Ground-state bootstrap of a soft mode with two components

On the whole of ℝ², with ħ = 1, H = ½(p_x² + p_y²) + V and
  V = 2(x² + y²) − 0.25(x² + y²)² + 0.5(x² + y²)³ + 3x.
Bound the ground energy E₀ on both sides.

Bounds, including derived ones, are rounded outwards (lower ones down, upper ones up). Widths, growth factors and percentages come from the printed numbers, and keep two significant digits.

Expanded, V = 0.5x⁶ + 1.5x⁴y² + 1.5x²y⁴ + 0.5y⁶ − 0.25x⁴ − 0.5x²y² − 0.25y⁴ + 2x² + 2y² + 3x. The ground state is invariant under y → −y. The partial derivatives of V are
  V_x = 3x⁵ + 6x³y² + 3xy⁴ − x³ − xy² + 4x + 3
  V_y = 3x⁴y + 6x²y³ + 3y⁵ − x²y − y³ + 4y
Stationarity, ⟨[H, O]⟩ = 0, gives
  O = xp_x: ⟨p_x²⟩ = 3⟨x⁶⟩ + 6⟨x⁴y²⟩ + 3⟨x²y⁴⟩ − ⟨x⁴⟩ − ⟨x²y²⟩ + 4⟨x²⟩ + 3⟨x⟩
  O = yp_y: ⟨p_y²⟩ = 3⟨x⁴y²⟩ + 6⟨x²y⁴⟩ + 3⟨y⁶⟩ − ⟨x²y²⟩ − ⟨y⁴⟩ + 4⟨y²⟩
  O = p_x: 3⟨x⁵⟩ + 6⟨x³y²⟩ + 3⟨xy⁴⟩ − ⟨x³⟩ − ⟨xy²⟩ + 4⟨x⟩ + 3 = 0
So E₀ = ⟨ε⟩, with ε = 2x⁶ + 6x⁴y² + 6x²y⁴ + 2y⁶ − 0.75x⁴ − 1.5x²y² − 0.75y⁴ + 4x² + 4y² + 4.5x.

Every state has ⟨O†O⟩ ≥ 0, and the ground state also has ⟨O†[H, O]⟩ ≥ 0, as O cannot lower its energy. For O = ∂_x + W, with a polynomial W, these are ⟨P⟩ ≥ 0 and ⟨N⟩ ≥ 0, where
  P = xV_x + W² − W_x, N = ½V_xx − 2WV_x + 0.5|∇W|², and likewise in the other variables.

From below:
  O = ∂_x + 1.2 + 2x − 0.1x² + 0.4x³ + 0.6xy²: P₁ = 3.16x⁶ + 6.48x⁴y² + 3.36x²y⁴ − 0.08x⁵ − 0.12x³y² + 0.61x⁴ + 1.4x²y² + 0.56x³ + 1.44xy² + 6.56x² − 0.6y² + 8x − 0.56
  O = ∂_y + 2.2y − 0.2xy + 0.1x²y + 0.3y³: P₂ = 3.01x⁴y² + 6.06x²y⁴ + 3.09y⁶ − 0.04x³y² − 0.12xy⁴ − 0.52x²y² + 0.32y⁴ − 0.88xy² − 0.1x² + 7.94y² + 0.2x − 2.2
  ε − 0.51P₁ − 0.49P₂ = 0.3884x⁶ + 1.2203x⁴y² + 1.317x²y⁴ + 0.4859y⁶ + 0.0408x⁵ + 0.0808x³y² + 0.0588xy⁴ − 1.0611x⁴ − 1.9592x²y² − 0.9068y⁴ − 0.2856x³ − 0.3032xy² + 0.7034x² + 0.4154y² + 0.322x + 1.3636
This equals 1.306 + Σ vᵀGv, where the positive pivots of G's Gaussian elimination show that it is a sum of squares:
  v = (xy², x³, y², x², x, 1), G = [0.4956, 0.418, 0.0294, 0.0145, −0.5783, −0.1132; 0.418, 0.3884, 0.0259, 0.0204, −0.5375, −0.1141; 0.0294, 0.0259, 0.0318, 0.0155, −0.0384, −0.027; 0.0145, 0.0204, 0.0155, 0.0139, −0.0287, −0.02147; −0.5783, −0.5375, −0.0384, −0.0287, 0.74634, 0.161; −0.1132, −0.1141, −0.027, −0.02147, 0.161, 0.0576], pivots ≈ 0.50, 0.036, 0.030, 0.0047, 0.0022, 0.0028
  v = (y³, x²y, y), G = [0.4859, 0.4107, −0.4693; 0.4107, 0.3843, −0.4168; −0.4693, −0.4168, 0.4694], pivots ≈ 0.49, 0.037, 0.0052
Hence E₀ ≥ 1.306.

Give weight 1 to x and y and weight 3 to each momentum. Both conditions, for all O up to a total weight, and stationarity, for products of two such O, form a semidefinite program in the moments. Its least and greatest ⟨H⟩ bound E₀, and its duals are checked exactly. The width between the bounds is relative to the zero-point energy, E₀ − min V ≈ 2.53.

constraints | free moments | lower | upper | width | seconds
⟨V⟩ with position moments only | 15 | −1.1214 | none | — | 0.01
weight 3, without ⟨O†[H, O]⟩ ≥ 0 | 14 | 1.326 | none | — | 0.02
weight 3 (12 operators) | 19 | 1.326 | 1.71 | 0.15 | 0.03
weight 4 (21 operators) | 34 | 1.3985 | 1.4161 | 0.0070 | 0.07
weight 5 (33 operators) | 52 | 1.40674 | 1.40726 | 2.1×10⁻⁴ | 0.3
weight 6 (51 operators) | 70 | 1.4069016 | 1.4069085 | 2.7×10⁻⁶ | 0.9
weight 7 (75 operators) | 97 | 1.40690266 | 1.40690267 | 4.0×10⁻⁹ | 3

Trial states give E₀ ≤ 1.419 (Hartree product) and E₀ ≤ 1.40690267 (44 oscillator states a variable). The bootstrap's upper bound passes the first at weight 4.

With constraints left out at weight 5, each bound's distance from the opposite end of the best interval, [1.40690266, 1.40690267], grows by the factor in brackets:

restriction | lower | upper
momenta appear in no product | 1.4008 (×38) | 1.66 (×710)
no O above weight 3 mixes variables | 1.395 (×73) | 1.446 (×110)
⟨O†[H, O]⟩ ≥ 0 only to weight 4, stationarity kept | 1.40636 (×3.3) | 1.4093 (×6.7)
⟨O†O⟩ only to weight 4 | 1.4055 (×8.6) | 1.4112 (×12)
no O of weight 5 acts on y | 1.4020 (×30) | 1.4126 (×16)

The same constraints bound other means. The further columns are uncertified.

mean of | certified at weight 5 | a loose optimum at weight 3, without ⟨O†[H, O]⟩ ≥ 0 | Hartree product state
x | [−0.46658, −0.46639] | −0.47 | −0.46
x² | [0.39407, 0.39433] | 0.40 | 0.39
y² | [0.19670, 0.19675] | 0.20 | 0.19
x²y² | [0.07075, 0.07085] | 0.081 | 0.075
x⁴ | [0.34154, 0.34186] | 0.38 | 0.33
p_x² | [1.46286, 1.46361] | 1.40 | 1.47

The covariance of x² and y² is in [−0.00684, −0.00666], so they are anticorrelated. A Gaussian with variances 0.16 and 0.19, centred at (−0.45, 0), gives E₀ ≤ 1.4547, above the best upper bound by 1.9% of the zero-point energy. The harmonic approximation min V + ½Σω, with min V ≈ −1.121 and ω ≈ 2.06, 2.50, gives 1.159, which is provably too low.